Which of these steps are valid? Checking proposed lower bounds for the ¹P° energy of Br²⁹⁺

In Br²⁹⁺, N = 6 electrons move around a fixed nucleus of charge Z = 35. In atomic units their nonrelativistic Hamiltonian is H = Σ h_i + Σ 1/r_ij, with h = −½∇² − Z/r and the second sum over the 15 pairs. We bound E, the lowest energy with total spin S = 0, orbital angular momentum L = 1 and odd parity, in the continuum and not just in a basis set. H conserves those and the z components of S and L, so we fix them all. States and levels of H always mean those of this sector. Working is shown rounded, but the final bounds have been verified in interval arithmetic from the exact integrals. Bounds on E are rounded outwards, and other bounds may be too. Some working uses unrounded values, so its last digits may not match, and a number printed as zero may only be small.

Shells and pairs
The levels of h are −Z²/2n², which is −612.5 for the K shell (1s) and −153.125 for the L shell (2s and 2p). Call everything orthogonal to them external, or X. There h ≥ −Z²/18 = −68.1. The lowest occupation of the shells is K²L⁴, with a one-electron energy of −(3/2)Z² = −1837.5. Its only ¹P° term comes from the configuration 1s² 2s 2p³. Call it Φ. Here are the hydrogenic pair states, with the mean number of pairs that Φ has in each.
pair | number | ⟨r₁₂⟩ | ⟨1/r₁₂⟩
1s² ¹S | 1 | 0.06250 | 21.88
1s2s ¹S | 1/2 | 0.1763 | 8.114
1s2s ³S | 3/2 | 0.1789 | 6.578
1s2p ¹P° | 3/2 | 0.1460 | 9.095
1s2p ³P° | 9/2 | 0.1538 | 7.900
2s² ¹S | 0 | 0.2419 | 5.264
2s2p ¹P° | 3/2 | 0.1922 | 6.699
2s2p ³P° | 3/2 | 0.2545 | 4.648
2p² ¹S | 2/3 | 0.1952 | 7.588
2p² ³P | 3/2 | 0.2062 | 5.742
2p² ¹D | 5/6 | 0.2018 | 6.480
The pairs 2s² ¹S and 2p² ¹S have the same symmetry. The element between them is 0.05393 for r₁₂.

The upper bound
Summed over the pairs, the repulsion is 21.88 + (1/2)·8.114 + (3/2)·6.578 + (3/2)·9.095 + (9/2)·7.900 + (3/2)·6.699 + (3/2)·4.648 + (2/3)·7.588 + (3/2)·5.742 + (5/6)·6.480 = 121.1, so the hydrogenic state has the energy −1716.4. With Z − q in place of Z in its orbitals, it has −(3/2)(Z² − q²) + 3.460(Z − q). That is least at q = 1.15, and gives E ≤ −1718.4. Hydrogenic orbitals with the separate charges 34.6 for 1s, 33.3 for 2s and 32.4 for 2p, made orthogonal in order of n, give E ≤ −1719.7.

A valid lower bound to start from
Bazley's inequality says that 1/r₁₂ ≥ Π(Π r₁₂ Π)⁻¹Π for any projector Π on pair states. For each pair we may choose Π according to where the other electrons are, since that commutes with everything that acts on the pair. Take Π to project on the KK, KL or LL pair states, whichever makes the number of K electrons 2. The resulting Hamiltonian conserves the occupation of the shells. With two K electrons, each pair within the K and L shells keeps a repulsion of 1/⟨r₁₂⟩. The exception is 2s² ¹S with 2p² ¹S, whose 2 × 2 matrix has to be inverted. That gives them 4.406 and 5.459, with −1.217 between them. All other pairs keep nothing.

Φ keeps a repulsion of 16.00 + (1/2)·5.672 + (3/2)·5.590 + (3/2)·6.852 + (9/2)·6.504 + (3/2)·5.203 + (3/2)·3.930 + (2/3)·5.459 + (3/2)·4.848 + (5/6)·4.955 = 95.5, which gives an energy of −1742.0. Each other occupation that occurs in the sector has a floor under its energy.
occupation | one-electron energy ≥ | lowest term | repulsion kept | floor
K²L³X | −1752.4 | 1s² 2s² 2p with 1s² 2p³ ²P° | 64.4 | −1688.1
K²L²X² | −1667.4 | 1s² 2s² with 1s² 2p² ¹S | 42.6 | −1624.8
Of the remaining occupations that symmetry doesn't rule out, K²LX³ has the lowest floor, −1555.1.
So −1742.0 ≤ E ≤ −1719.7. Here, as exercises, are some proposals for other steps that a proof might take. We set them knowing the answers, and any of them may be wrong on purpose. An operator inequality has to hold in every state, so one test function can refute it, but only an argument can confirm it.

Proposal 1
Use Temple's inequality, E ≥ μ − σ²/(β − μ), where μ and σ² are the mean and variance of H in Φ. For the second level β, take the one-electron energy of K²L³X.
Check: Here μ = −1716.4 and σ² = 1012. With β = −1752.4, the formula gives −1688.4. The inequality needs β to be above μ, and no higher than the true second level. The second condition holds, since the repulsion is positive. But the first fails, and the result is above our upper bound, so the step is false. A better β is available. What we have proved is that H is at least −1688.1 on the sector's states orthogonal to Φ, so by the min-max principle its second level is at least that. With that β, Temple's inequality gives E ≥ −1752.2.

Proposal 2
Replace the repulsion by a simpler function, with 1/r₁₂ ≥ 8.6 − 68r₁₂².
Check: The function 1/r + 68r² is least where r³ = 1/(2·68), or r = 0.194, and there it is 3/2r = 7.71. That has to be at least 8.6, so the step is false. Summed over the pairs of Φ, the right side has the mean 15·8.6 − 68·0.566 = 90.5, against the 95.5 that Bazley's inequality keeps.

Proposal 3
The same floors, taken over all terms, show that the ground-state energy of Br³⁰⁺ is at least −1620.1. Another electron only adds repulsion, so E is at least that too.
Check: It adds attraction as well. Our trial state has −1719.7, which is lower, so the step is false. For ground states the inequality runs the other way, since the new electron can go to infinity.

Proposal 4
Suppose that an outer electron feels the screening potential 5/(r + 0.064). Make its levels exactly solvable, with 5/(r + 0.064) ≥ 2/r − 0.045/r².
Check: Multiplied by r²(r + 0.064), this says that 3.00r² − 0.0830r + 0.00288 ≥ 0. That needs 0.0830 to be at most 2√(3.00·0.00288) = 0.186. So the step is valid. The last term lowers (l + ½)² by 0.09, to 2.16 for l = 1. So the 2p level is at least −(35 − 2)²/2(0.5 + √2.16)², or −141.

Proposal 5
Bound the repulsion from above by the kinetic energy, so as to control a term of the wrong sign. For singlet pairs such as 2p² ¹S, use 1/r₁₂ ≤ 0.046(−½∇₁² − ½∇₂²) + 2.7.
Check: In that state the two sides are 7.59 and 16.8. The pair's kinetic energy is that of its centre of mass, which can be as small as we like, plus −∇² in the relative position. A singlet's relative motion has even angular momentum, at least l = 0. So we need the lowest such level of the hydrogenic operator −0.046∇² − 1/r, which is −1/(4·0.046) = −5.43, to be at least −2.7. The step is false.

Proposal 6
Use Onsager's inequality, Σ 1/r_ij ≥ Σ (w∗σ)(r_i) − ½∫σ(w∗σ) − Nw(0)/2 for any charge σ, with w(r) = 1/(r + 0.062).
Check: This w is at most 1/r. The argument also needs the w-energy of the electrons minus σ to be nonnegative, so the Fourier transform of w must be nonnegative. This w is the integral over t > 0 of exp(−0.062t) exp(−tr), and exp(−tr) has the transform 8πt/(k² + t²)². So the step is valid. Its last term costs 6·16.1/2 = 48.4, where the whole repulsion of Φ is 121.

Proposal 7
By the Pauli principle, the pair state 2p² ¹S holds at most 1 pair.
Check: Φ has 2/3. But pairs aren't fermions. That state is an equal sum over three pairs of spin orbitals, and each of those acts as a quasi-spin ½, up if it is full and down if it is empty. The number of pairs in the state is S₊S₋/3 = (S + M)(S − M + 1)/3. The most is at S = 3/2 and M = 1/2, which is 2p⁴ ¹S, with 2·2/3 = 4/3. So the step is false.